Two electrons in an elliptic quantum dot in a magnetic field

Two electrons in a trap with frequencies 1 and 2, and a magnetic field of cyclotron frequency 1, have the relative Hamiltonian H = p² + ¼[1.25x² + 4.25y²] − 0.5L + λ/r on ℝ², in oscillator units, with λ = 4 and L the angular momentum. E₁ ≤ E₂ ≤ … are its triplet levels that are odd under inversion.

Bounds, including ρ, are rounded outwards (lower ones down, upper ones up), and the starting bound on E₆ is lowered by a further 0.001. Gaps come from the printed numbers.

At λ = 0 the modes have frequencies ½[√(3² + 1²) ∓ √(1² + 1²)], so the levels 0.874032(i + ½) + 2.288246(j + ½), with i + j odd, begin with 2.4552 at (1, 0), 3.8694 at (0, 1), 4.2032 at (3, 0), 5.6174 at (2, 1), 5.9513 at (5, 0) and 7.0317 at (1, 2). The tangent 4/r ≥ 6/2.28 − 2r²/2.28³ takes 0.6750 off each squared trap frequency, leaving modes 0.4953 and 2.0987. So E₁ ≥ 4.423 from 2.6316 + 1.5 × 0.4953 + 0.5 × 2.0987 and E₂ ≥ 5.414 from 2.6316 + 3.5 × 0.4953 + 0.5 × 2.0987.

Trial functions are rᵏ exp(ilθ) exp(−0.375r²), with θ the angle from the x axis and |l| ≤ k ≤ D. H sends rᵏ to (l² − k²)rᵏ⁻² + λrᵏ⁻¹ + (1.5k + 1.5 − 0.5l)rᵏ + (0.5 − 0.75 cos²θ)rᵏ⁺², and between l = −1, 1 and 3, cos²θ has diagonal 1/2, 1/2, 1/2 and couplings 1/4 and 1/4.

Levels rise with λ, and if Eₙ₊₁ ≥ ρ, a state with mean η < ρ and variance σ² proves Eₙ ≥ η − σ²/(ρ − η). So start from E₆ ≥ 7.03, and raise λ while the Ritz value of E₅ (D = 28) stays under that.
λ | Ritz values just below η | η − σ²/(ρ − η) | from here on
2.4 | 3.97, 5.39, 5.65, 6.86 | 6.9746 − (5.2×10⁻⁹)/(7.03 − 6.9746) | E₅ ≥ 6.974
2.5 | 4.02, 5.44, 5.71 | 6.9057 − (9.7×10⁻¹⁰)/(6.974 − 6.9057) | E₄ ≥ 6.905

At λ = 4, take ρ = 6.905. On the lowest three Ritz vectors, each negative eigenvalue μ of H − ρ against (H − ρ)² gives one of Lehmann's lower bounds ρ + 1/μ, from E₃ down. E₁'s gap is relative to its Coulomb shift 2.35.
D | functions | E₃ | E₂ | E₁ | σ² for E₁ | gap | time
4 | 12 | [5.86, 6.89] | [4.88, 6.64] | [−48.11, 4.90] | 0.27 | 2256% | 20 ms
6 | 24 | [6.50, 6.68] | [5.31, 6.32] | [4.71, 4.83] | 0.071 | 5.1% | 10 ms
8 | 40 | [6.601, 6.656] | [5.89, 6.19] | [4.7999, 4.8084] | 0.014 | 0.36% | 20 ms
12 | 84 | [6.6451, 6.6511] | [6.132, 6.145] | [4.80612, 4.80625] | 0.00024 | 0.0055% | 40 ms
16 | 144 | [6.65072, 6.65089] | [6.14331, 6.14354] | [4.8062207, 4.8062220] | 2.5×10⁻⁶ | 5.5×10⁻⁵% | 0.14 s
24 | 312 | [6.650885897, 6.650885923] | [6.143525228, 6.143525251] | [4.806221734, 4.806221735] | 1.2×10⁻¹⁰ | 4.3×10⁻⁸% | 0.23 s
For E₁ alone, ρ = 5.414 would have served too. E₁'s trial state has weights 0.0002, 0.0070, 0.1462, 0.6208, 0.1925, 0.0296, 0.0033, 0.0003 in l = −5, −3, −1, 1, 3, 5, 7, 9, and under 0.0001 in each other l.